A particle in a polyiamond of 30 triangles

▲A ▼B ▲C ▼D ▲E ·· ··
▼F ▲G ▼H ▲I ▼J ▲K ▼L
▲M ▼N ▲O ▼P ▲Q ▼R ▲S
▼T ▲U ▼V ▲W ▼X ▲Y ▼Z
·· ▼a ▲b ▼c ·· ▼d ··

These equilateral triangles of side 1 are joined along their common edges. Bound the lowest eigenvalue λ₁ of the continuum −∇² with hard walls. Then enclose the next levels.

Bounds are rounded outwards (lower ones down, upper ones up), and the tabulated levels μ are rounded down. Gaps and ratios come from the printed bounds.

The area is 15√3/2, so Faber–Krahn gives λ₁ ≥ 1.398. Along the three lattice directions, chord lengths ℓ are at most (5, 4, 4) in H, I, P, Q and X; (4, 4, 4) in G, J, K, N, O, R, V and W; (5, 4, 3) in C. Each chord costs at least π²/ℓ², |∇ψ|² is 2/3 of the three squared derivatives' sum, and no triangle, listed or not, has a smaller Σ1/ℓ² than the first, so λ₁ ≥ (2π²/3)(1/25 + 1/16 + 1/16) ≥ 1.085.

Crouzeix–Raviart functions are linear on each triangle and match only at edge midpoints. Their lowest level μ obeys μu = 16u − 4s, where s sums u over the other edges of an edge's two triangles. By Collatz–Wielandt, the largest s/u for any positive u on the 37 inner edges bounds μ from below:

edge | u | s | s/u ≤
AB | 11 | 14 + 26 = 40 | 3.637
AF | 14 | 11 + 39 = 50 | 3.572
BC | 26 | 11 + 28 + 54 = 93 | 3.577
CD | 28 | 26 + 54 + 19 = 99 | 3.536
CH | 54 | 26 + 28 + 64 + 78 = 196 | 3.630
DE | 19 | 28 + 40 = 68 | 3.579
EJ | 40 | 19 + 73 + 54 = 146 | 3.650
FG | 39 | 14 + 64 + 62 = 140 | 3.590
GH | 64 | 54 + 39 + 62 + 78 = 233 | 3.641
GN | 62 | 39 + 64 + 44 + 77 = 224 | 3.613
HI | 78 | 54 + 64 + 73 + 93 = 284 | 3.642
IJ | 73 | 40 + 78 + 93 + 54 = 265 | 3.631
IP | 93 | 78 + 73 + 94 + 93 = 338 | 3.635
JK | 54 | 40 + 73 + 30 + 54 = 197 | 3.649
KL | 30 | 54 + 54 = 108 | 3.600
KR | 54 | 54 + 30 + 73 + 40 = 197 | 3.649
MN | 44 | 62 + 20 + 77 = 159 | 3.614
MT | 20 | 44 + 28 = 72 | 3.600
NO | 77 | 62 + 44 + 94 + 80 = 280 | 3.637
OP | 94 | 93 + 77 + 80 + 93 = 343 | 3.649
OV | 80 | 77 + 94 + 55 + 66 = 292 | 3.650
PQ | 93 | 93 + 94 + 73 + 78 = 338 | 3.635
QR | 73 | 54 + 93 + 78 + 40 = 265 | 3.631
QX | 78 | 93 + 73 + 65 + 53 = 284 | 3.642
RS | 40 | 54 + 73 + 19 = 146 | 3.650
SZ | 19 | 40 + 26 = 66 | 3.474
TU | 28 | 20 + 55 + 26 = 101 | 3.608
UV | 55 | 80 + 28 + 26 + 66 = 200 | 3.637
Ua | 26 | 28 + 55 + 11 = 94 | 3.616
VW | 66 | 80 + 55 + 65 + 40 = 240 | 3.637
WX | 65 | 78 + 66 + 40 + 53 = 237 | 3.647
Wc | 40 | 66 + 65 + 14 = 145 | 3.625
XY | 53 | 78 + 65 + 26 + 22 = 191 | 3.604
YZ | 26 | 19 + 53 + 22 = 94 | 3.616
Yd | 22 | 53 + 26 = 79 | 3.591
ab | 11 | 26 + 14 = 40 | 3.637
bc | 14 | 40 + 11 = 51 | 3.643

So μ ≥ 16 − 4×73/20 = 7/5, from EJ, OV and RS. Liu's bound 1/λ₁ ≤ 1/μ + (0.1893h)² allows for what such functions miss on triangles of side h. With h = 1 it gives λ₁ ≥ 1.333. From above, take a continuous piecewise linear ψ with these values on the lattice with h = 1/2, where dots lie on the wall:

     ·   ·   ·   ·   ·
   ·   3   5   6   4   ·
 ·   3   8  11  11   7   ·   ·   ·
   ·   6  13  16  14   9   3   ·
     ·  11  17  19  15   9   ·
   ·   8  15  19  18  13   7   ·
 ·   5  11  16  17  14   9   4   ·
   ·   6  11  13  11   8   4   ·
     ·   5   8   6   ·   2   ·
       ·   3   3   ·   ·   ·
         ·   ·   ·       ·

With Σψ² = 5124 and Σψψ′ = 13765 over neighbouring pairs, λ₁ ≤ 32(15372 − 13765)/(15372 + 13765) ≤ 1.765. On finer meshes, the same two methods give:

h | edges | μ | lower | upper | gap/upper | time
1/2 | 164 | 1.5812 | 1.559 | 1.756 | 11% | 8 ms
1/4 | 688 | 1.625 | 1.619 | 1.686 | 4.0% | 20 ms
1/8 | 2816 | 1.64152 | 1.640 | 1.664 | 1.4% | 40 ms
1/16 | 11392 | 1.64768 | 1.6473 | 1.6560 | 0.53% | 0.8 s (also bounding λ₂ to λ₉)

The finest mesh also proves λ₂ ≥ ρ = 3.67. For a normalized trial state u of energy Λ < ρ and a field σ with div σ = −Λu, let η² = ∫|σ − ∇u|². Lehmann–Goerisch gives 1/λ₁ ≤ 1/Λ + ρη²/(Λ²(ρ − Λ)).

degree | triangles | η² | lower | upper Λ | gap/upper | time
2 | 120 | 0.0153 | 1.635 | 1.663 | 1.7% | 10 ms
4 | 120 | 0.0035 | 1.6474 | 1.6538 | 0.39% | 20 ms
2 | 216, graded | 0.0023 | 1.6495 | 1.6537 | 0.25% | 10 ms
4 | 312, graded | 1.72×10⁻⁵ | 1.651572 | 1.651604 | 0.0019% | 30 ms

With λ₆ ≥ 8.55 and five trial states of degree 4, the matrix form of the same bound gives:

level | Liu, h = 1/16 | lower | upper | upper over λ₁'s
2 | 3.671 | 3.67974 | 3.67985 | 2.23
3 | 4.293 | 4.30256 | 4.30265 | 2.61
4 | 6.674 | 6.69595 | 6.69659 | 4.05
5 | 6.901 | 6.91639 | 6.91654 | 4.19